A one-dimensional cluster A₃BC with contact forces

The real line holds three bosons A of mass 9, one particle B of mass 5 and one particle C of mass 5. H = Σpᵢ²/2mᵢ + Σgᵢⱼδ(xᵢ − xⱼ) over ten pairs (ħ = 1), where g(AA) = −1, g(AB) = 0, g(AC) = −4 and g(BC) = −2. Is A₃BC stable, and where is the bottom E of its spectrum?

Decimal bounds, including those on the margin of stability, are rounded outwards (lower ones down, upper ones up). Percentages come from the printed bounds.

A pair of reduced mass μ has the cusp exp(−κ|x|), with κ = −μg: κ(AA) = 1 × 9/2 = 9/2, κ(AB) = 0 × 45/14 = 0, κ(AC) = 4 × 45/14 = 90/7 and κ(BC) = 2 × 5/2 = 5. So A₂ is bound at −½ × 9/2 × 1 = −9/4, AC is bound at −½ × 90/7 × 4 = −180/7 and BC is bound at −½ × 5 × 2 = −5.

Hall–Post: the internal kinetic energy is the sum of the pairs' relative ones with weights (mᵢ + mⱼ)/37, and each weight divides that pair's energy. That gives E ≥ −3 × (9/4)/(18/37) − 3 × (180/7)/(14/37) − 5/(10/37) = −92611/392 ≥ −236.2526.

Barta: E is at least the least Hψ/ψ of any positive ψ. The product ψ of the ten cusps cancels every δ, and decays in each gap at the rate a = Σκ of the pairs spanning it. With vᵢ = −∂ᵢ ln ψ/mᵢ, the ten orderings up to reflection have
ordering | a | v | Hψ/ψ = −Σ½mv² | probability, rounded to sum to 1
AAABC | 153/7, 243/7, 270/7, 305/7 | −17/7, −10/7, −3/7, −1, 61/7 | −11216/49 | 0.0208
AAACB | 153/7, 243/7, 270/7, 5 | −17/7, −10/7, −3/7, 47/7, 1 | −7436/49 | 0.1808
AABAC | 153/7, 243/7, 278/7, 305/7 | −17/7, −10/7, −1, −3/7, 61/7 | −11216/49 | 0.0202
AABCA | 153/7, 243/7, 278/7, 153/7 | −17/7, −10/7, −1, 25/7, 17/7 | −4736/49 | 0.0402
AACAB | 153/7, 243/7, 188/7, 5 | −17/7, −10/7, 11/7, 17/7, 1 | −3476/49 | 0.2597
AACBA | 153/7, 243/7, 188/7, 153/7 | −17/7, −10/7, 11/7, 1, 17/7 | −3476/49 | 0.0594
ABAAC | 153/7, 188/7, 278/7, 305/7 | −17/7, −1, −10/7, −3/7, 61/7 | −11216/49 | 0.0261
ABACA | 153/7, 188/7, 278/7, 153/7 | −17/7, −1, −10/7, 25/7, 17/7 | −4736/49 | 0.0519
ACAAB | 153/7, 278/7, 188/7, 5 | −17/7, −25/7, 10/7, 17/7, 1 | −4736/49 | 0.2270
BAAAC | 5, 188/7, 278/7, 305/7 | −1, −17/7, −10/7, −3/7, 61/7 | −11216/49 | 0.1139
The least value, in AAABC, AABAC, ABAAC and BAAAC, proves E ≥ −11216/49 ≥ −228.8980. The probabilities go as 1/Πa, and averaging with their unrounded values gives E ≤ −40246/329 ≤ −122.3282.

The v need not be a gradient. Squaring ∂ᵢ + mᵢvᵢ proves E ≥ −max Σ½mv² whenever the separation speeds of two neighbours, before and after their exchange, add up to at least −2g: 2 for AA, 0 for AB, 8 for AC and 4 for BC. The optimum rounds to this, with v reversed and negated in mirror images.
ordering | v | Σ½mv²
AAABC | −2.01, −1.01, −0.01, −1.11, 6.57 | 133.76385
AAACB | −2.47, −1.47, −0.47, 5.8, 2.12 | 133.50815
AABAC | −2.04, −1.04, −1.05, 0.05, 6.54 | 133.2909
AABCA | −2.68, −1.68, −1.54, 2.39, 3.9 | 133.67585
AACAB | −3.17, −2.17, 1.67, 3.4, 1.8 | 133.50235
AACBA | −3.18, −2.18, 1.72, 1.79, 3.39 | 134.0123
ABAAC | −2, −1.04, −1.03, −0.03, 6.58 | 133.7231
ABACA | −2.74, −1.5, −1.64, 2.46, 3.85 | 133.34265
ACAAB | −3.87, −2.45, 1.71, 2.71, 1.47 | 134.01145
BAAAC | −1.06, −2.02, −1.02, −0.02, 6.56 | 133.4384
In BAAAC, for instance, BA has −0.96 + 0.96 = 0 with ABAAC, AA has 2 × 1 = 2 and AC has 6.58 + 1.42 = 8 with BAACA. Hence E ≥ −134.0123.

For an upper bound, let the rate in a gap depend freely on the two groups that it separates: a = 26.7 for A–A₂BC, 7.6 for B–A₃C, 36.2 for C–A₃B, 39.6 for A₂–ABC, 31.3 for AB–A₂C, 40.9 for AC–A₂B and 38.2 for BC–A₃.
ordering | probability | v | Σ½mv² | contacts Σga
AAABC | 0.0357 | −89/30, −43/30, 7/45, 0.4, 7.24 | 180.4 | −26.7 − 39.6 − 72.4 = −138.7
AAACB | 0.1701 | −89/30, −43/30, 7/45, 6.12, 1.52 | 148.4 | −26.7 − 39.6 − 152.8 − 15.2 = −234.3
AABAC | 0.0334 | −89/30, −43/30, −0.26, 47/90, 7.24 | 181.3 | −26.7 − 144.8 = −171.5
AABCA | 0.0452 | −89/30, −43/30, −0.26, 2.84, 89/30 | 108.8 | −26.7 − 81.8 − 106.8 = −215.3
AACAB | 0.2077 | −89/30, −43/30, 1.66, 79/30, 1.52 | 92.72 | −26.7 − 158.4 − 125.2 = −310.3
AACBA | 0.0591 | −89/30, −43/30, 1.66, 0.92, 89/30 | 97.46 | −26.7 − 158.4 − 62.6 = −247.7
ABAAC | 0.0422 | −89/30, −0.92, −16/15, 47/90, 7.24 | 179.1 | −40.9 − 144.8 = −185.7
ABACA | 0.0572 | −89/30, −0.92, −16/15, 2.84, 89/30 | 106.6 | −163.6 − 106.8 = −270.4
ACAAB | 0.2011 | −89/30, −2.84, 16/15, 79/30, 1.52 | 101.9 | −106.8 − 163.6 − 31.3 = −301.7
BAAAC | 0.1483 | −1.52, −79/30, −16/15, 47/90, 7.24 | 174.4 | −31.3 − 40.9 − 144.8 = −217
The unrounded entries give E ≤ −127.8320, and sums of 3, 8 and 24 such functions, with identical particles told apart and then symmetrized, give −128.3693, −129.1603 and −129.5008 (3.7 s).

Against E ≤ −129.5008, relative gaps are 82% for Hall–Post, 77% for Barta and 3.2% for the unrounded v, whose bound is −133.6218 (30 ms). Uncertified, the optimum's multipliers (and the trial state) give probability 0.171 (0.197) to AACAB, 0.174 (0.195) to ACAAB and 0.171 (0.171) to AAACB, the trial state's three likeliest orderings, while ⟨δ⟩ is 12.72 (13.58) for AA, 5.49 (5.67) for AB, 17.82 (17.07) for AC and 7.61 (6.60) for BC.

The same bound on the fragments gives thresholds of at least −125.5823 for B + A₃C, at least −74.8423 for A + A₂BC, at least −67.2901 for AB + A₂C, at least −34.7110 for A₂ + ABC, at least −27.9644 for AC + A₂B, −14 for BC + A₃ and at least −9.0001 for C + A₃B. So A₃BC is stable, by at least 3.9185, or about 3.0% of |E|.